Bound states of a waveguide junction with three leads

· · · · · A · · ·
· · · · B C · · ·
← D · E F · · ↑ ·
· G H I J K L M N
· O P · Q R · · ↓
· · S · · T · · ·
· · · · · U V · ·

The lettered columns are 2, 2, 2, 1, 1, 1, 1 and 2 wide, and the rows, from the top, 1, 2, 1, 2, 2, 1 and 2 high. Each arrow continues its row or column to infinity. With hard walls, bound the eigenvalues λₙ of −∇² below the continuum.

Bounds are rounded outwards (lower ones down, upper ones up). Gaps and binding energies come from the printed numbers.

The leads are 1 and 2 wide, so the continuum's edge is π²/4 = 2.467401. Cutting off the leads and separating these pieces, with Neumann conditions on all sides that aren't entirely wall, can only lower any level that lies below the edge:

piece | size | hard on | levels/π²
AC | 1×3 | right, bottom, top | too high: (1/2)² + (1/3)² = 13/36
B | 1×2 | left, top | too high: (1/2)² + (1/4)² = 5/16
D | 2×1 | right, top | too high: (1/4)² + (1/2)² = 5/16
E | 2×1 | left, top | too high: (1/4)² + (1/2)² = 5/16
F | 1×1 | right | too high: (1/2)² + 0 = 1/4
GHIJKLMN | 12×2 | left, right | (1/12)² + 0 = 1/144; (1/6)² + 0 = 1/36; (1/4)² + 0 = 1/16; (1/3)² + 0 = 1/9; (5/12)² + 0 = 25/144; too high: (1/2)² + 0 = 1/4
OP | 4×2 | left, right | (1/4)² + 0 = 1/16; too high: (1/2)² + 0 = 1/4
Q | 1×2 | left, bottom | too high: (1/2)² + (1/4)² = 5/16
RT | 1×3 | right | too high: (1/2)² + 0 = 1/4
S | 2×1 | left, right, bottom | too high: (1/2)² + (1/2)² = 1/2
UV | 2×2 | left, right, bottom | too high: (1/2)² + (1/4)² = 5/16

With six values below 1/4, at most six levels lie there. Hard walls around EFIJ (3×3, with 2/9) and GHOP (4×4, with 1/8) prove at least two.

Cut each lead off. A hard wall at the cut raises the levels. A Robin wall with the coefficient κ = √(t − ε), where t is that lead's threshold, can only lower any level that lies below the energy ε. With ε at the edge, finite elements (Lehmann–Goerisch from below, Ritz from above) bracket the count:

lead kept, in widths | Robin levels ≥ | hard levels ≤ | count | time
0 | 1.076, 1.546, 1.989, 2.350, 2.461, 2.822 | 1.078, 1.550, 2.307, 2.475 | 3 to 5 | 0.6 s
1/2 | 1.076, 1.547, 2.146, 2.365, 2.462, 2.812 | 1.078, 1.549, 2.244, 2.464, 2.486 | 4 to 5 | 0.7 s
3/2 | 1.076, 1.547, 2.187, 2.378, 2.462, 2.721 | 1.078, 1.548, 2.200, 2.402, 2.464, 2.821 | 5 | 0.7 s

Putting ε at each level gives the lower bounds below, and trial tails that decay at the rate κ give the upper ones. Binding is the edge minus the upper bound.

n | widest lead's κ | lower | upper | binding/edge | gap/binding
1 | 1.179 | 1.07700 | 1.07702 | 56.4% | 0.0014%
2 | 0.9588 | 1.54780 | 1.54784 | 37.3% | 0.0043%
3 | 0.5237 | 2.19281 | 2.19300 | 11.1% | 0.069%
4 | 0.2836 | 2.38680 | 2.38688 | 3.26% | 0.099%
5 | 0.06592 | 2.462948 | 2.463032 | 0.18% | 1.9%

So exactly five levels lie below the edge. The maps give the trial probabilities in percent (uncertified), with the sign of ψ, or ± where both signs matter.

n = 1, with under 1% in the leads:
 ·  ·  ·  · <1  ·  ·  ·
 ·  ·  · <1 <1  ·  ·  ·
 1  · <1 <1  ·  ·  ·  ·
24 28  2 <1 <1 <1 <1 <1
20 25  · <1 <1  ·  ·  ·
 · <1  ·  · <1  ·  ·  ·
 ·  ·  ·  · <1 <1  ·  ·

n = 2, with under 1% in the leads:
  ·   ·   ·   ·  <1   ·   ·   ·
  ·   ·   ·  <1  <1   ·   ·   ·
 <1   ·  +7  +3   ·   ·   ·   ·
 −1  ±2 +39 +28 +12  +2  <1  <1
 −1  −1   ·  +2  +2   ·   ·   ·
  ·  <1   ·   ·  <1   ·   ·   ·
  ·   ·   ·   ·  <1  <1   ·   ·

n = 3, with 13% in the leads:
  ·   ·   ·   ·  <1   ·   ·   ·
  ·   ·   ·  <1  <1   ·   ·   ·
 <1   ·  −2  <1   ·   ·   ·   ·
 +1  −4 −10  ±2  +8 +10 +17 +30
 +1  <1   ·  +1  +1   ·   ·   ·
  ·  <1   ·   ·  <1   ·   ·   ·
  ·   ·   ·   ·  <1  <1   ·   ·

n = 4, with 18% in the leads:
  ·   ·   ·   ·  <1   ·   ·   ·
  ·   ·   ·  <1  <1   ·   ·   ·
 <1   ·  +2  <1   ·   ·   ·   ·
 −2 +13 +13  −8 −11  −1  +3 +17
 −5  ±1   ·  −3  −3   ·   ·   ·
  ·  <1   ·   ·  <1   ·   ·   ·
  ·   ·   ·   ·  <1  <1   ·   ·

n = 5, with under 1% in the leads:
  ·   ·   ·   ·  <1   ·   ·   ·
  ·   ·   ·  <1  <1   ·   ·   ·
 +4   ·  <1  <1   ·   ·   ·   ·
+41  ±6  <1  <1  <1  <1  <1  <1
 ±6 −39   ·  <1  <1   ·   ·   ·
  ·  −4   ·   ·  <1   ·   ·   ·
  ·   ·   ·   ·  <1  <1   ·   ·